Anticommuting sets for the transverse-field Ising model on an infinite ladder with crossed diagonals

Each site has a spin ½ with Pauli matrices X, Y, Z, and a string is a product of these. H is the sum of h over all shifts of the site numbers by multiples of 2. Enclose the ground-state energy per cell, e₀, for
  (a) h = −2Z₁Z₂ − 2Z₁Z₃ − 2Z₁Z₄ − 2Z₂Z₃ − 2Z₂Z₄ − 5X₁ − 5X₂
  (b) h = Z₁Z₂ + Z₁Z₃ + Z₁Z₄ + Z₂Z₃ + Z₂Z₄ − 4X₁ − 4X₂
  (c) h = Z₁Z₂ + Z₁Z₃ − 3Z₁Z₄ − 3Z₂Z₃ + Z₂Z₄ − 2X₁ − 2X₂

Bounds are rounded outwards (lower ones down, upper ones up). Percentages come from the rounded numbers as printed.

(a) Giving each term its own lowest eigenvalue, e₀ ≥ −20. After averaging the state over shifts, a string and its shifts have the same mean. These terms anticommute:
  Z₁Z₂ with X₁, X₂
  Z₁Z₃ with X₁, X₃
  Z₁Z₄ with X₁, X₄
  Z₂Z₃ with X₂, X₃
  Z₂Z₄ with X₂, X₄
A sum Σ aP of mutually anticommuting strings squares to Σ a², so it is at least −√(Σ a²). Splitting the terms into such groups,
  −5X₁ − 2Z₁Z₂ ≥ −√(25 + 4) = −√29
  −5X₂ − 2Z₂Z₃ ≥ −√(25 + 4) = −√29
  −2Z₁Z₃ − 2Z₁Z₄ − 2Z₂Z₄ ≥ −6 (term by term)
and e₀ ≥ −6 − 2√29 ≥ −16.7704.

Putting a = ⟨P⟩ gives Σ⟨P⟩² ≤ 1 on any such set. These inequalities can be added with weights, even where the sets overlap. The weighted sets
  2 × {Z₁Z₂, X₁}
  2 × {Z₁Z₃, X₁}
  2 × {Z₂Z₃, X₂}
  1 × {Z₁Z₄, X₁}
  1 × {Z₁Z₄, X₄}
  2 × {Z₂Z₄, X₂}
add up to 2⟨Z₁Z₂⟩² + 2⟨Z₁Z₃⟩² + 2⟨Z₁Z₄⟩² + 2⟨Z₂Z₃⟩² + 2⟨Z₂Z₄⟩² + 5⟨X₁⟩² + 5⟨X₂⟩² ≤ 10. By Cauchy–Schwarz, with each squared coupling divided by its coefficient in that sum,
  ⟨h⟩² ≤ 10·(4/2 + 4/2 + 4/2 + 4/2 + 4/2 + 25/5 + 25/5) = 200,
so e₀ ≥ −10√2 ≥ −14.1422.

For an upper bound, take these blocks side by side (unnormalized, with Z = 1 on ↑), repeated every two sites:
  4|↑⟩ + |↓⟩ on site 1, with ⟨X₁⟩ = 8/17, ⟨Z₁⟩ = 15/17
  4|↑⟩ + |↓⟩ on site 2, with ⟨X₂⟩ = 8/17, ⟨Z₂⟩ = 15/17
A term's mean is the product of its parts' means in the blocks. This gives ⟨h⟩ = −2·(15/17)·(15/17) − 2·(15/17)·(15/17) − 2·(15/17)·(15/17) − 2·(15/17)·(15/17) − 2·(15/17)·(15/17) − 5·(8/17) − 5·(8/17) = −3610/289 ≤ −12.4913.

Hence −14.1422 ≤ e₀ ≤ −12.4913, a gap of 13% of the trial energy's depth below the spectrum's mean (at 0). A ring of 12 sites gives −12.561 (uncertified).

(b) Term by term, e₀ ≥ −13. Grouping the terms,
  −4X₁ + Z₁Z₂ ≥ −√(16 + 1) = −√17
  −4X₂ + Z₂Z₃ ≥ −√(16 + 1) = −√17
  Z₁Z₃ + Z₁Z₄ + Z₂Z₄ ≥ −3 (term by term)
and e₀ ≥ −3 − 2√17 ≥ −11.2463.

The weighted sets
  2 × {Z₁Z₂, X₁}
  2 × {Z₁Z₃, X₁}
  2 × {Z₂Z₃, X₂}
  1 × {Z₁Z₄, X₁}
  1 × {Z₁Z₄, X₄}
  2 × {Z₂Z₄, X₂}
add up to 2⟨Z₁Z₂⟩² + 2⟨Z₁Z₃⟩² + 2⟨Z₁Z₄⟩² + 2⟨Z₂Z₃⟩² + 2⟨Z₂Z₄⟩² + 5⟨X₁⟩² + 5⟨X₂⟩² ≤ 10. By Cauchy–Schwarz,
  ⟨h⟩² ≤ 10·(1/2 + 1/2 + 1/2 + 1/2 + 1/2 + 16/5 + 16/5) = 89,
so e₀ ≥ −√89 ≥ −9.4340.

For an upper bound, take the state, repeated every two sites:
  6|↑↑⟩ + 7|↑↓⟩ + 7|↓↑⟩ + 6|↓↓⟩ on sites 1 and 4, with ⟨X₁⟩ = ⟨X₄⟩ = 84/85, ⟨Z₁⟩ = ⟨Z₄⟩ = 0, ⟨Z₁Z₄⟩ = −13/85
This gives ⟨h⟩ = −13/85 − 4·(84/85) − 4·(84/85) = −137/17 ≤ −8.0588.

Hence −9.4340 ≤ e₀ ≤ −8.0588, a gap of 17% of the trial energy's depth below the spectrum's mean (at 0). A ring of 12 sites gives −8.252.

(c) Term by term, e₀ ≥ −13. Grouping the terms,
  −2X₁ − 3Z₁Z₄ ≥ −√(4 + 9) = −√13
  −2X₂ − 3Z₂Z₃ ≥ −√(4 + 9) = −√13
  Z₁Z₂ + Z₁Z₃ + Z₂Z₄ ≥ −3 (term by term)
and e₀ ≥ −3 − 2√13 ≥ −10.2112.

The weighted sets
  2 × {Z₁Z₂, X₁}
  2 × {Z₁Z₃, X₁}
  6 × {Z₂Z₃, X₂}
  5 × {Z₁Z₄, X₁}
  1 × {Z₁Z₄, X₄}
  2 × {Z₂Z₄, X₂}
add up to 2⟨Z₁Z₂⟩² + 2⟨Z₁Z₃⟩² + 6⟨Z₁Z₄⟩² + 6⟨Z₂Z₃⟩² + 2⟨Z₂Z₄⟩² + 9⟨X₁⟩² + 9⟨X₂⟩² ≤ 18. By Cauchy–Schwarz,
  ⟨h⟩² ≤ 18·(1/2 + 1/2 + 9/6 + 9/6 + 1/2 + 4/9 + 4/9) = 97,
so e₀ ≥ −√97 ≥ −9.8489.

For an upper bound, take these blocks side by side, repeated every four sites:
  |↑↓⟩ + |↓↑⟩ + 7|↓↓⟩ on sites 1 and 4, with ⟨X₁⟩ = ⟨X₄⟩ = 14/51, ⟨Z₁⟩ = ⟨Z₄⟩ = −49/51, ⟨Z₁Z₄⟩ = 47/51
  7|↑↑⟩ + |↑↓⟩ + |↓↑⟩ on sites 3 and 6, with ⟨X₃⟩ = ⟨X₆⟩ = 14/51, ⟨Z₃⟩ = ⟨Z₆⟩ = 49/51, ⟨Z₃Z₆⟩ = 47/51
The terms of h and of its shift by 2 give e₀ ≤ [(−49/51)·(49/51) + (−49/51)·(49/51) − 3·(47/51) − 3·(49/51)·(49/51) + (49/51)·(−49/51) − 2·(14/51) − 2·(14/51) + (49/51)·(−49/51) + (49/51)·(−49/51) − 3·(47/51) − 3·(−49/51)·(−49/51) + (−49/51)·(49/51) − 2·(14/51) − 2·(14/51)]/2 = −2717/289 ≤ −9.4013.

Hence −9.8489 ≤ e₀ ≤ −9.4013, a gap of 4.8% of the trial energy's depth below the spectrum's mean (at 0). A ring of 12 sites gives −9.447.